Spin-3/2 Ising model on the NbO net, with J₁, J₂, h and D

The infinite NbO net consists of the integer points (x, y, z) with one or two odd coordinates, with metric R² = x² + y² + z². Each site has a doubled spin S = ±1 or ±3, and H = Σ J SᵢSⱼ + Σ D Sᵢ² − Σ h Sᵢ, counting each pair once, with couplings labelled by symmetry class.

class | R² | example | pairs per site
1 | 1 | (1,0,0) to (1,1,0) | 2
2 | 2 | (1,0,0) to (0,1,0) | 4

Bound the ground-state energy per site, E₀, for (J₁, J₂, h, D) = (3, 1, 3, 5), (6, 6, 1, −3), (−12, 5, 35, 16) and (−5, 5, 78, 8).

With spatial averages M = ⟨S⟩, Q = ⟨S²⟩ and C = ⟨SᵢSⱼ⟩, the energy per site is E = 2J₁C₁ + 4J₂C₂ − hM + DQ. An inequality that holds in every state of a small cluster can be averaged over all the cluster's symmetry images. That makes it a linear constraint on these moments in any configuration, periodic or not. Below, a, b, c, … are the values on a cluster's sites, in order, and brackets give the classes of their pairs. Each step adds a constraint that the last optimum violates, and minimizes E again. The steps were picked from a wider search, with the final certificate known.

For (3, 1, 3, 5), E = −3M + 5Q + 6C₁ + 4C₂. Term by term, E ≥ −94 at the moments (M, Q, C₁, C₂) = (3, 1, −9, −9).
On the site a (1,0,0), ⟨(a−2)²⟩ = 4 − 4M + Q ≥ 1, as the sum is odd, so L₁ = 3 − 4M + Q ≥ 0. It was −8 at the last optimum; now linear programming gives E ≥ −88 at (1, 1, −9, −9).
On (1,0,0), (1,1,0) [in class 1], (a+b−1)² ≥ 1 gives L₂ = −2M + Q + C₁ ≥ 0. It was −10; now E ≥ −66 at (−3, 3, −9, −9).
On (1,0,0), (0,1,0) [in class 2], (a+b+1)² ≥ 1 gives L₃ = 2M + Q + C₂ ≥ 0. It was −12; now E ≥ −45 at (0, 9, −9, −9).
On the right triangle a (1,0,0), b (0,1,0), c (1,1,0) [ac, bc in class 1; ab in 2], (a+b+c)² ≥ 1 gives L₄ = −1 + 3Q + 4C₁ + 2C₂ ≥ 0. It was −28; now E ≥ −12 at (3, 9, −2, −9).
On the sites of L₃, (a+b−1)² ≥ 1 gives L₅ = −2M + Q + C₂ ≥ 0. It was −6; now E ≥ −16/3 at (7/3, 9, −13/3, −13/3).
On (1,0,0), (0,1,0), (0,0,1) [all pairs in class 2], (a+b+c−2)² ≥ 1 gives L₆ = 1 − 4M + Q + 2C₂ ≥ 0. It was −8; now E ≥ −2/3 at (5/3, 9, −17/3, −5/3).
On the sites of L₄, (a+b+c−2)² ≥ 1 gives L₇ = 3 − 12M + 3Q + 4C₁ + 2C₂ ≥ 0. It was −16; now E ≥ 2/3 at (1/3, 1, −1/3, −1/3).
The certificate is E − 2/3 = (17/12)L₄ + (1/2)L₆ + (1/12)L₇, in which no term is negative. From above, a search of periodic cells suggests S = −3 at (0,0,1); S = +3 at (0,1,0); otherwise S = +1, with periods (1,1,1), (1,−1,1), (−1,1,1) (3-site cell). Per cell SᵢSⱼ sums to −18 over 6 and −36 over 12 pairs, and the moments are (1/3, 19/3, −3, −3), so E₀ = 2/3.
Relative to the ordering energy (a uniformly random configuration’s energy minus this one’s), 25 − 2/3 = 73/3, the gap went 389%, 364%, 274%, 188%, 52%, 25%, 5.5%, 0, and dropping one constraint reopens it to 124% (L₄), 16% (L₆) or 5.5% (L₇).

For (6, 6, 1, −3), E = −M − 3Q + 12C₁ + 24C₂. With L₁ to L₇, E ≥ −230 at (−1, 9, −3, −7).
On the sites of L₆, (a+b+c)² ≥ 1 gives L₈ = −1 + 3Q + 6C₂ ≥ 0. It was −16; now E ≥ −550/3 at (1/3, 9, −13/3, −13/3).
On the sites of L₄, ab + ac + bc ≥ −9 in all 4³ states, so L₉ = 9 + 2C₁ + C₂ ≥ 0. It was −4; now E ≥ −478/3 at (1/3, 9, −7/3, −13/3).
On the sites of L₆, ab + ac + bc ≥ −9 in all 4³ states, so L₁₀ = 3 + C₂ ≥ 0. It was −4/3; now E ≥ −136 at (1, 9, −3, −3).
The certificate is E + 136 = (1/4)L₆ + 6L₉ + (35/2)L₁₀ + (13/4)(9 − Q). Take S = −3 where x + y ≡ 0 mod 2; otherwise S = +3 (3-site cell). Per cell SᵢSⱼ sums to −18 over 6 and −36 over 12 pairs, which matches the optimum, so E₀ = −136.
Relative to the ordering energy, −15 + 136 = 121, the gap went 78%, 39%, 19%, 0, and dropping one constraint reopens it to 19% (L₉) or 19% (L₁₀). Dropping just L₆ costs nothing. For general couplings the multipliers are h/4 on L₆, J₁ on L₉, (8J₂ − 2J₁ − h)/2 on L₁₀ and (h − 4D)/4 on (9 − Q). Varying J₂ alone, the proof holds for J₂ ≥ 13/8.

For (−12, 5, 35, 16), E = −35M + 16Q − 24C₁ + 20C₂. With L₁ to L₁₀, E ≥ −655/3 at (1/3, 1, 9, −1/3).
On the sites of L₄, (a+b−c)² ≥ 1 gives L₁₁ = −1 + 3Q − 4C₁ + 2C₂ ≥ 0. It was −104/3; now E ≥ −109 at (3, 9, 7, 1).
On the sites of L₃, −3a − 3b + ab ≥ −9 in all 4² states, so L₁₂ = 9 − 6M + C₂ ≥ 0. It was −8; now E ≥ −71 at (1, 9, 5, −3).
On the octahedron a (1,0,0), b (0,1,0), c (1,1,0), d (0,0,1), e (1,0,1), f (0,1,1), add these lines, whose means follow the arrows:
  −12(a + b + c + d + e + f) → −72M
  5(a² + b² + c² + d² + e² + f²) → 30Q
  −8(ac + ae + bc + bf + de + df) → −48C₁
  6(ab + ad + bd + ce + cf + ef) → 36C₂
Over 4⁶ states the least sum is −86, so L₁₃ = 43 − 36M + 15Q − 24C₁ + 18C₂ ≥ 0. It was −32; now E ≥ −127/3 at (1/3, 19/3, 3, −3).
The certificate is E + 127/3 = (11/36)L₈ + (1/3)L₁₀ + (1/6)L₁₁ + (35/36)L₁₃. Take S = −3 at (0,0,1), (1,0,1); S = +3 at (0,1,0), (1,1,0); otherwise S = +1, with periods (2,0,0), (0,2,0), (0,0,2) (6-site cell). Per cell SᵢSⱼ sums to 36 over 12 and −72 over 24 pairs, which matches the optimum, so E₀ = −127/3.
Relative to the ordering energy, 80 + 127/3 = 367/3, the gap went 144%, 54%, 23%, 0, and dropping one constraint reopens it to 0.36% (L₁₀), 1.6% (L₁₁) or 23% (L₁₃). Dropping just L₈ costs nothing. As M = 1/3 − (1/36)L₈ + (1/3)L₁₀ + (1/6)L₁₁ − (1/36)L₁₃, any configuration within ε of E₀ has 1/3 − (1/11)ε ≤ M ≤ 1/3 + ε.

For (−5, 5, 78, 8), E = −78M + 8Q − 10C₁ + 20C₂. With L₁ to L₁₃, E ≥ −104 at (5/3, 11/3, 7/3, 1).
On the sites of L₃, (a+b−3)² ≥ 1 gives L₁₄ = 4 − 6M + Q + C₂ ≥ 0. It was −4/3; now E ≥ −311/3 at (3/2, 5, 8/3, 0).
On the sites of L₆, (a+b+c−4)² ≥ 1 gives L₁₅ = 5 − 8M + Q + 2C₂ ≥ 0. It was −2; now E ≥ −308/3 at (1, 9, 11/3, −3).
On the sites of L₁₃, add:
  −6(a + b + c + d + e + f) → −36M
  a² + b² + c² + d² + e² + f² → 6Q
  −2(ac + ae + bc + bf + de + df) → −12C₁
  2(ab + ad + bd + ce + cf + ef) → 12C₂
Over 4⁶ states the least sum is −54, so L₁₆ = 9 − 6M + Q − 2C₁ + 2C₂ ≥ 0. It was −4/3; now E ≥ −96 at (2, 5, 4, 3).
The certificate is E + 96 = 4L₁₂ + 3L₁₅ + 5L₁₆. Take S = −3 at (0,1,0), (0,1,1); otherwise S = +3, with periods (2,0,0), (0,2,0), (0,0,2) (6-site cell). Per cell SᵢSⱼ sums to 36 over 12 and −72 over 24 pairs, and the moments are (1, 9, 3, −3), so E₀ = −96.
Relative to the ordering energy, 40 + 96 = 136, the gap went 5.9%, 5.6%, 4.9%, 0, and dropping one constraint reopens it to 12% (L₁₂), 4.4% (L₁₅) or 4.9% (L₁₆). The simpler choice of S = +3 everywhere has moments (3, 9, 9, 9), so the certificate's nonzero term is L₁₅ = 8, and it lies 3·8 = 24 above the lower bound.

The searches whose results were kept took 0.4 s.